A ground-state bootstrap for a spin-½ chain with XYY, YYX, XZ, ZX and X terms

Each site n ∈ ℤ has a spin ½, with Pauli matrices Xₙ, Yₙ, Zₙ, and

H = Σₙ [−XₙYₙ₊₁Yₙ₊₂ − YₙYₙ₊₁Xₙ₊₂ + XₙZₙ₊₁ + ZₙXₙ₊₁ − 1.5 Xₙ].

Without a trial state, bound ⟨XₙZₙ₊₁⟩ and the energy per site, e, in every translation-invariant ground state.

Bounds are rounded outwards (lower ones down, upper ones up). Widths and percentages come from the printed bounds.

A ground state is stationary and no local operator A can lower its energy, so ⟨[H, A]⟩ = 0 and ⟨A†[H, A]⟩ ≥ 0. Here

[H, Xₙ] = 2i(Xₙ₋₁Yₙ + YₙXₙ₊₁ + Xₙ₋₂Yₙ₋₁Zₙ + Xₙ₋₁ZₙYₙ₊₁ + Yₙ₋₁ZₙXₙ₊₁ + ZₙYₙ₊₁Xₙ₊₂),
[H, Yₙ] = 2i(−1.5Zₙ − Xₙ₋₁Xₙ + Zₙ₋₁Zₙ − XₙXₙ₊₁ + ZₙZₙ₊₁ − Yₙ₋₂Yₙ₋₁Zₙ − ZₙYₙ₊₁Yₙ₊₂),
[H, Zₙ] = 2i(1.5Yₙ − Zₙ₋₁Yₙ − YₙZₙ₊₁ − Xₙ₋₂Yₙ₋₁Xₙ + Yₙ₋₂Yₙ₋₁Yₙ − Xₙ₋₁XₙYₙ₊₁ − Yₙ₋₁XₙXₙ₊₁ − XₙYₙ₊₁Xₙ₊₂ + YₙYₙ₊₁Yₙ₊₂).

A semidefinite program over locally translation-invariant density matrices on four spins gives only ⟨XₙZₙ₊₁⟩ ≥ −0.708. Each line adds one equation, or the real part of one inequality, rescaled and with its strings translated to the origin. It was picked for its gain and brevity, from up to 12 violated ones tried at that step. Its value at the previous optimum and the program's new bound follow.
- A = Z₁ + Z₁Z₂: ⟨5X₁ − 6Z₁X₂ + 10X₁Y₂Y₃ + 10Y₁Y₂X₃ − 4Z₁X₂Z₃ + 4X₁Y₂Y₃Z₄ + 4Y₁Y₂X₃Z₄⟩ ≥ 0 (was −2.83), and now ⟨XₙZₙ₊₁⟩ ≥ −0.705.
- A = X₁Y₂: ⟨2X₁ + X₁Z₂ − 2Z₁X₃ + 2X₁X₂X₃ − 2X₁Y₂Y₃ − 2X₁Z₂Z₃ − 2X₁Y₂Z₃Y₄ + 2X₁Z₂Y₃Y₄⟩ = 0 (was −2.02), and now ⟨XₙZₙ₊₁⟩ ≥ −0.697.
- A = Z₁X₂ − iZ₁Y₂: ⟨5X₁ + 4X₁Z₂ − 10Z₁X₂ + 10X₁Y₂Y₃ + 10Y₁Y₂X₃ − 4Z₁X₂Z₃ + 4X₁Y₂Y₃Z₄ + 4Y₁Y₂X₃Z₄⟩ ≥ 0 (was −3.67), and now ⟨XₙZₙ₊₁⟩ ≥ −0.681.
- A = Y₁X₂: ⟨2X₁ + Z₁X₂ − 2X₁Z₃ + 2X₁X₂X₃ − 2Y₁Y₂X₃ − 2Z₁Z₂X₃ + 2Y₁Y₂Z₃X₄ − 2Y₁Z₂Y₃X₄⟩ = 0 (was −1.19), and now ⟨XₙZₙ₊₁⟩ ≥ −0.679.

Starting afresh from ⟨XₙZₙ₊₁⟩ ≤ 0.708:
- A = 2X₁Y₂ + iX₁Z₂: ⟨15X₁ + 8Z₁ − 28X₁Z₂ − 8Y₁Y₂ − 8Z₁X₂ + 30X₁Y₂Y₃ + 8X₁Z₂X₃ + 10Y₁Y₂X₃ − 8X₁Y₂Y₃X₄⟩ ≥ 12 (was −19.80), and now ⟨XₙZₙ₊₁⟩ ≤ 0.515.
- A = 2Y₁ + 2Y₂ + iX₁X₂: ⟨6X₁ − 13X₁Z₂ − 4Y₁Y₂ − 13Z₁X₂ − 4X₁X₃ + 5X₁Y₂Y₃ + 5Y₁Y₂X₃ − 4Y₁Z₂Y₃⟩ ≥ 4 (was −4.21), and now ⟨XₙZₙ₊₁⟩ ≤ 0.494.
- A = X₁Y₂: ⟨2X₁ + X₁Z₂ − 2Z₁X₃ + 2X₁X₂X₃ − 2X₁Y₂Y₃ − 2X₁Z₂Z₃ − 2X₁Y₂Z₃Y₄ + 2X₁Z₂Y₃Y₄⟩ = 0 (was −2.36), and now ⟨XₙZₙ₊₁⟩ ≤ 0.422.
- A = X₁Y₂ + iX₁Z₂: ⟨3X₁ + 2Z₁ − 5X₁Z₂ − 2Y₁Y₂ − Z₁X₂ + 6X₁Y₂Y₃ + 2X₁Z₂X₃ + 2Y₁Y₂X₃ − 2X₁Y₂Y₃X₄⟩ ≥ 3 (was 2.66), and now ⟨XₙZₙ₊₁⟩ ≤ 0.399.

Starting afresh from e ≤ 2.913:
- A = Y₁Z₂: ⟨3X₁ − 3X₁Z₂ − Z₁X₂ + 2X₁Y₂Y₃ + 4Y₁Y₂X₃⟩ ≥ 0 (was −6.65), and now e ≤ 0.744.
- A = Y₂ − 2Z₁Y₂: ⟨35X₁ − 12X₁Z₂ − 40Z₁X₂ + 34X₁Y₂Y₃ + 18Y₁Y₂X₃ + 8Z₁X₂Z₃ + 8Z₁Z₂X₃ − 8Z₁X₂Y₃Y₄⟩ ≥ 0 (was −33.94), and now e ≤ 0.342.
- A = Y₁ − iZ₁Z₂: ⟨9X₁ + 6Z₁ − 8X₁Z₂ − 4Y₁Y₂ − 8Z₁X₂ − 4Z₁Z₃ + 6X₁Y₂Y₃ + 6Y₁Y₂X₃ + 4Y₁Y₂Z₄⟩ ≥ 4 (was −1.52), and now e ≤ 0.194.

The state may be averaged over complex conjugation and over the Pauli strings that commute with H, which settles many equations. With the remaining ones that fit the window (for single strings A within it), and the inequalities of all A on k adjacent spins, the bounds are as follows. Widths are those of e, relative to the estimate |e| ≈ 2.89871 from the trial state below.

spins | k | equations | ⟨XₙZₙ₊₁⟩ | e | width / |e| | time
3 | 1 | 1 | −0.708 to 0.663 | −3.197 to 0.001 | 110% | 0.04 s
4 | 2 | 5 | −0.622 to 0.017 | −2.913 to −0.199 | 94% | 0.1 s
5 | 3 | 22 | −0.570 to −0.551 | −2.9016 to −2.855 | 1.6% | 2 s
6 | 3 | 94 | −0.5636 to −0.5588 | −2.9016 to −2.881 | 0.71% | 31 s

A matrix-product state of bond dimension 16 has ⟨XₙZₙ₊₁⟩ = −0.5627 and proves e ≤ −2.89871. On five spins:

conditions | ⟨XₙZₙ₊₁⟩
equations only | −0.665 to 0.665
equations, k = 1 | −0.657 to 0.527
equations, k = 2 | −0.577 to −0.073
equations, k = 3 | −0.570 to −0.551
e ≤ −2.89871 only | −0.575 to −0.549
equations, k = 3, e ≤ −2.89871 | −0.5668 to −0.5599

The interval from commutators, of width 0.019, is 1.4 times narrower than the one from the trial energy, of width 0.026. On five spins positivity alone gives e ≥ −2.9016, and commutators add nothing to these digits. Without a trial state, the best bounds are −0.5636 ≤ ⟨XₙZₙ₊₁⟩ ≤ −0.5588 and −2.9016 ≤ e ≤ −2.881. They come from the first table's row for six spins. The programs' certificates are not printed.